Sturmian bounds for He₇H¹⁴⁺ as a heptagonal pyramid

Nuclei 1–7 (charge 2) are at height z = 0, 0.92 from the z axis, at azimuths 0°, 360/7°, …, 2160/7°; nucleus 8 (charge 1) is at (0,0,0.64). They are held fixed. An electron in ℝ³, at distances r₁, …, r₈ from them, has H = −½Δ − 2/r₁ − … − 2/r₇ − 1/r₈ in atomic units. We enclose its ground energy E.

Bounds are rounded outwards (lower ones down, upper ones up), and the ratios Mv/v up for E's lower bound and down for its upper one. Gaps and percentages of −E come from the printed bounds.

The point group C₇v makes the sites within {1–7} equivalent. The table gives the distances Rᵢⱼ, the potential of the other charges Zⱼ, and ⟨H⟩ (rounded up) in each nucleus's own 1s orbital. Distances, overlaps and matrices are shown rounded, but used unrounded.
site | to 1 | to 2 | to 3 | to 4 | to 5 | to 6 | to 7 | to 8 | Σ Zⱼ/Rᵢⱼ | 1s energy
1 | 0 | 0.798 | 1.44 | 1.79 | 1.79 | 1.44 | 0.798 | 1.12 | 10.9 | −12.3
8 | 1.12 | 1.12 | 1.12 | 1.12 | 1.12 | 1.12 | 1.12 | 0 | 12.5 | −10.1
Site 1 gives E ≤ −12.3, and merging all 15 units of charge gives E ≥ −112.5.

In the inner product of −½Δ + k²/2, k/rᵢ = Σₙ Pᵢₙ/n, where Pᵢₙ projects on the n² Sturmians of shell n about site i (hydrogen orbitals, all with exponent k). So H ≥ −k²/2 exactly when K = Σ ZᵢPᵢₙ/n is at most k (Birman–Schwinger). Past shell N, replacing 1/n by 1/(N+1) raises K and gives a lower bound on E, while replacing it by 0 gives an upper bound. As Σₙ Pᵢₙ = 1, either leaves a finite matrix.

For N = 1, K ≤ 7.5 + ½Σ ZᵢPᵢ₁, and that sum's nonzero eigenvalues are those of Mᵢⱼ = S(Rᵢⱼ)Zⱼ, with the overlap S(R) = (1+kR)e^(−kR). For a positive v, the top one lies between the least and greatest (Mv)ᵢ/vᵢ (Collatz–Wielandt). At k = 8.6, S(0.798) = 0.0082, S(1.12) = 0.00069 and the rest are under 0.0005. With v = 1 the greatest ratio is 2.034. So K ≤ 7.5 + 2.034/2 ≤ 8.6, and E ≥ −36.98.
For the upper bound, K ≥ Σ ZᵢPᵢ₁. At k = 3.3, S(0.798) = 0.261, S(1.12) = 0.116, S(1.44) = 0.050 and S(1.79) = 0.019. With v = 1 on {1–7} alone the least ratio is 3.316. So K reaches 3.316 ≥ 3.3, and E ≤ −5.445.

More shells, with k tuned, give these bounds in interval arithmetic. Only functions invariant under C₇v are needed, as the ground state is positive.
N | functions | tail 15/(N+1) | lower | upper | gap/(−E) | time
1 | 2 | 15/2 | −36.3 | −5.6 | 208% | 20 ms
2 | 7 | 5 | −20.9 | −8.5 | 84% | 20 ms
3 | 16 | 15/4 | −16.4 | −11.3 | 35% | 10 ms
4 | 30 | 3 | −15.2 | −13.3 | 13% | 10 ms
6 | 77 | 15/7 | −14.81 | −14.54 | 1.8% | 20 ms
8 | 157 | 5/3 | −14.759 | −14.672 | 0.59% | 40 ms
12 | 457 | 15/13 | −14.738 | −14.712 | 0.18% | 0.3 s
16 | 1000 | 15/17 | −14.733 | −14.721 | 0.081% | 1.4 s
20 | 1862 | 5/7 | −14.7308 | −14.7250 | 0.039% | 7.1 s
From N = 12 to 20 the gap falls like N^−2.9. The upper bound passes site 1's −12.3 by N = 4. An uncertified Ritz calculation in 443 Gaussians gives −14.7285.

A cut only misprices the weight beyond it. Here, uncertified, are the N = 20 trial state's weights ⟨Pᵢₙ⟩ in percent, the Gaussians' ⟨1/rᵢ⟩ = −∂E/∂Zᵢ, and the same derivative of the N = 2 lower bound.
site | n=1 | 2 | 3 | 4 | 5 | n>5 | ⟨1/rᵢ⟩ | at N=2
1 | 8.9 | 17.1 | 24.2 | 23.2 | 15.1 | 11.5 | 1.13 | 2.57
8 | 7.2 | 24.5 | 37.0 | 23.1 | 5.2 | 3.0 | 1.23 | 1.97
So ⟨−½Δ⟩ ≈ −14.73 + 14×1.13 + 1.23 ≈ 2.3. Cutting only some sites from 12 shells to 2 drops the lower bound from −14.74 to −20.03 for {1–7} (36% of −E) and −14.85 for {8} (0.75%).